Two electrons on a 4-sphere, between two solvable couplings

Two electrons on the surface of a 4-sphere in ℝ⁵ have H = −½(∇₁² + ∇₂²) + V, with V = 40/r along the chord r, for unit radius. For a radius of 40 bohr the energy is E/1600 hartree. E is the lowest level of symmetry ¹Fᵉ, whose states are functions of r times (ζ₁z₂ − ζ₂z₁)(ζ₁² − ζ₂²), with ζ = x + iy.

Bounds are rounded outwards (lower ones down, upper ones up), and λ's fraction of the way between the solvable couplings is rounded down. Relative errors come from the printed numbers.

Write the state as f(r) times the free state with orbital momenta 1 and 3. On f, H = 11 + K + V, and means ⟨…⟩ have the weight r⁷(4 − r²)³ on [0, 2]. Here Krᵏ = ¼k(k + 14) rᵏ − k(k + 6) rᵏ⁻². With V = λ/r and ε = E − 11, f = Σcₖrᵏ needs k(k + 6)cₖ = λcₖ₋₁ + [¼(k − 2)(k + 12) − ε]cₖ₋₂, with c₀ = 1.

To end at degree 5 the series needs ε = 95/4, and then c₁ = (1/7)λ, c₂ = −95/64 + (1/112)λ², c₃ = −(1945/12096)λ + (1/3024)λ³, c₄ = 1197/2048 − (1823/241920)λ² + (1/120960)λ⁴, c₅ = (910873/21288960)λ − (901/4435200)λ³ + (1/6652800)λ⁵ and c₆ = −3059/65536 + (1833311/1532805120)λ² − (953/273715200)λ⁴ + (1/479001600)λ⁶. The largest zero of c₆, λ ≈ 34.77466, gives the nodeless ground state f ≈ 1 + 4.968r + 9.313r² + 8.314r³ + 3.561r⁴ + 0.5889r⁵.

To end at degree 6 the series needs ε = 30, and then c₁ = (1/7)λ, c₂ = −15/8 + (1/112)λ², c₃ = −(5/24)λ + (1/3024)λ³, c₄ = 33/32 − (17/1680)λ² + (1/120960)λ⁴, c₅ = (37/440)λ − (29/100800)λ³ + (1/6652800)λ⁵, c₆ = −11/64 + (211/73920)λ² − (13/2419200)λ⁴ + (1/479001600)λ⁶ and c₇ = −(491/64064)λ + (4127/80720640)λ³ − (1/14414400)λ⁵ + (1/43589145600)λ⁷. The largest zero of c₇, λ ≈ 44.57654, gives likewise f ≈ 1 + 6.368r + 15.87r² + 20.00r³ + 13.57r⁴ + 4.721r⁵ + 0.6620r⁶.

ε(λ) is concave, being a minimum of linear functions, and λ = 40 lies at least 0.53309 of the way from 34.77466 to 44.57654, so ε ≥ 95/4 + 0.53309 × 25/4 ≥ 27.081. The two exact states, used as trial states, give the tangents 95/4 + 5.22534 × 0.644069 ≤ 27.116 and 30 − 4.57654 × 0.631727 ≤ 27.109, whose slopes are their means of 1/r.

At λ = 40 itself, take ε = 27.04, the best from a scan, and stop at degree 6, working with exact coefficients and rounding only for display:
f ≈ 1 + (40/7)r + 12.596r² + 13.731r³ + 7.7357r⁴ + 2.0583r⁵ + 0.17225r⁶
(K + V − 27.04)f ≈ 0.1182r⁵ + 0.5099r⁶.
Both are positive, so Barta gives ε ≥ 27.04.
With 27.52 and degree 5:
f ≈ 1 + (40/7)r + 12.566r² + 13.585r³ + 7.4531r⁴ + 1.7722r⁵
(K + V − 27.52)f ≈ −0.06532r⁴ − 6.681r⁵.
Their signs differ everywhere, so the mean energy is lower and ε ≤ 27.52.

⟨Krᵏ⟩ = 0 and ⟨r⟩ = 1792/1287 give ⟨r²⟩ = 2, ⟨r³⟩ = 7168/2431, ⟨r⁴⟩ = 40/9, ⟨r⁵⟩ = 28672/4199, ⟨r⁶⟩ = 32/3, ⟨r⁷⟩ = 16384/969 and ⟨r⁸⟩ = 896/33, and so on. So Barta's unrounded f has ⟨f²⟩ ≈ 19431, mean 27.04 + 0.05685077 and variance 0.0002471. The series ends at degree 7 with one change of sign at λ ≈ 38.41, where the second level is therefore at least 147/4, and it rises with λ, so Temple subtracts 0.0002471/(147/4 − 27.09685077).

Against the estimate ε ≈ 27.09682783 from 14 powers:
method | ε | relative error
chord | ≥ 27.081 | 0.058%
series of degree 6 | ≥ 27.04 | 0.21%
Temple | ≥ 27.0968251 | 1.0×10⁻⁵%
better tangent | ≤ 27.109 | 0.045%
series of degree 5 | ≤ 27.52 | 1.6%
mean of Barta's f | ≤ 27.096851 | 8.6×10⁻⁵%
Hence 38.0968251 ≤ E ≤ 38.096851.